Freezing one spin at a time: a lower bound for a 16-site piece of the square lattice in the Hubbard model

The sites, with one orbital each, lie on a square grid:

 1   2   3   4
 5       6   7   8   9
10          11  12  13
            14  15  16

The 20 nearest-neighbour bonds are 1–2–3–4, 6–7–8–9, 11–12–13, 14–15–16, 1–5, 3–6, 4–7, 5–10, 7–11, 8–12, 9–13, 11–14, 12–15 and 13–16. The Hamiltonian is H = −t Σ hᵢⱼ + Σ εᵢnᵢ + U Σ nᵢ↑nᵢ↓, where hᵢⱼ = Σσ (c†ᵢσ cⱼσ + h.c.) hops along a bond. Here t = 1 and U = 2, so energies are in units of t. The site energy εᵢ is −1 on site 7, and 0 elsewhere.

We bound E₀, the lowest energy of this finite lattice model with 14 electrons, from below using only 16×16 matrices.

Bounds are rounded outwards (lower ones down, upper ones up), unless marked “about”. Gaps and percentages come from the printed numbers.

The one-electron levels are −3.122, −2.343, −1.735, −1.414, −1.260, −0.671, −0.166, 0 (three times), 0.613, 1.156, 1.414, 1.591, 2.109 and 2.828, so 14 free electrons close a shell below a gap of 0.166. Minimizing the one-body part and the interaction separately gives about −21.42. From above, the best determinant found, which breaks spin symmetry with |n↑ − n↓| up to 0.63, gives −15.452 and a matrix-product state of bond dimension 200 gives E₀ ≤ −16.234, a correlation energy of 0.782.

Every multiplet has a state with seven electrons of each spin. Write H = H↑ + H↓, where H↑ has the up spins' one-body terms and half of the interaction. The down electrons don't move in H↑ (a Falicov–Kimball model), so its minimum is found by freezing them on seven sites, raising those by 1, and filling the lowest seven levels. H↓ has the same minimum. There are 11,440 patterns, in 4,680 symmetry classes, and all were bounded in interval arithmetic in 0.4 s. These are the lowest eight and the highest two. A bond is cut if just one of its ends holds a frozen electron.

frozen on | equivalent patterns | bonds cut | moving electrons there | energy ≥
{2, 4, 6, 8, 9, 11, 14} | 1 | 12 | 1.46 | −8.8220
{4, 6, 8, 9, 11, 13, 15} | 2 | 14 | 1.54 | −8.8027
{4, 6, 8, 11, 12, 13, 15} | 1 | 12 | 1.56 | −8.8017
{2, 4, 6, 8, 11, 13, 14} | 2 | 15 | 1.49 | −8.7930
{4, 5, 6, 8, 9, 11, 14} | 1 | 12 | 1.50 | −8.7896
{2, 4, 6, 9, 13, 14, 15} | 1 | 12 | 1.51 | −8.7868
{4, 6, 9, 11, 12, 13, 15} | 2 | 11 | 1.59 | −8.7838
{1, 2, 4, 6, 9, 10, 14} | 1 | 11 | 1.32 | −8.7779
{1, 2, 3, 5, 7, 10, 13} | 2 | 9 | not unique | −7.7110
{1, 2, 3, 5, 7, 10, 16} | 1 | 8 | not unique | −7.7065

With {2, 4, 6, 8, 9, 11, 14} frozen, the filled levels are −2.763, −2.121, −1.580, −1.042, −0.802, −0.393 and −0.120, and the next is 0.555. Before rounding, the filled levels add up to the table's first energy, so E₀ ≥ 2×(−8.8220) = −17.6440. That closes 73% of the distance from −21.42 to the upper bound and leaves 180% of the correlation energy.

Nothing yet makes the frozen and the moving electrons share one density, as the two spins do at Sᶻ = 0 in any multiplet. Adding Σ wᵢ(nᵢ↑ − nᵢ↓) to H↑ and subtracting it from H↓ leaves H unchanged, and keeps the halves mirror images. A moving electron now pays wᵢ and a frozen one −wᵢ. The table gives mean densities per spin and site for the pattern above, each rounded on its own, and tuned values of w, with w₁ = 0.

equivalent sites | frozen | moving | trial state | w
1 | 0 | 0.69 | 0.41 | 0
2 | 1 | 0.28 | 0.45 | 0.01
3 | 0 | 0.69 | 0.42 | 0.02
4, 6 | 1 | 0.16 | 0.47 | −0.09
5 | 0 | 0.49 | 0.47 | 0.05
7 | 0 | 0.79 | 0.54 | 0.21
8, 11 | 1 | 0.22 | 0.38 | −0.03
9, 14 | 1 | 0.21 | 0.46 | −0.04
10 | 0 | 0.65 | 0.43 | −0.02
12 | 0 | 0.57 | 0.47 | −0.06
13, 15 | 0 | 0.52 | 0.39 | −0.02
16 | 0 | 0.63 | 0.42 | 0

lowest patterns now | bonds cut | filled levels' sum ≥ | Σw over the pattern | energy ≥
{3, 5, 7, 9, 11, 12, 16} | 16 | −8.3151 | 0.15 | −8.4651
{3, 5, 7, 12, 13, 14, 16} | 16 | −8.3032 | 0.16 | −8.4632
{3, 7, 9, 10, 11, 12, 16} | 15 | −8.3823 | 0.08 | −8.4623
{1, 3, 7, 10, 12, 13, 14} | 17 | −8.3718 | 0.09 | −8.4618
{1, 3, 7, 8, 10, 13, 14} | 16 | −8.3418 | 0.12 | −8.4618
{1, 3, 7, 9, 11, 12, 16} | 16 | −8.3611 | 0.1 | −8.4611

So E₀ ≥ 2×(−8.4651) = −16.9302, and the gap shrinks by 51%, to 89% of the correlation energy. For other U and electron numbers N the same steps give:

U | N | a lowest pattern at w = 0 | bonds cut | E₀ ≥ | with tuned w | E₀ ≤ (determinant)
−4 | 14 | {3, 5, 7, 9, 12, 14, 16} | 19 | −41.033 | −40.418 | −37.986
0.5 | 14 | {4, 6, 8, 9, 11, 13, 14} | 11 | −20.346 | −19.964 | −19.754
4 | 14 | {1, 2, 4, 6, 9, 10, 14} | 11 | −15.456 | −14.339 | −11.167
8 | 14 | {1, 2, 4, 6, 9, 10, 14} | 11 | −13.206 | −11.702 | −7.718
16 | 14 | {1, 2, 4, 5, 6, 10, 16} | 7 | −11.540 | −10.011 | −6.320
2 | 8 | {4, 5, 10, 16} | 5 | −16.518 | −15.867 | −15.084
2 | 10 | {4, 6, 10, 12, 16} | 11 | −18.102 | −17.269 | −16.421
2 | 12 | {4, 6, 8, 9, 10, 11} | 11 | −18.276 | −17.449 | −16.386
2 | 16 | {2, 4, 5, 6, 8, 11, 13, 15} | 20 | −16.650 | −16.198 | −14.309
2 | 18 | {1, 2, 3, 5, 8, 10, 11, 13, 15} | 14 | −13.830 | −13.236 | −11.739
2 | 20 | {1, 2, 3, 5, 8, 10, 11, 13, 14, 16} | 11 | −10.480 | −9.864 | −8.768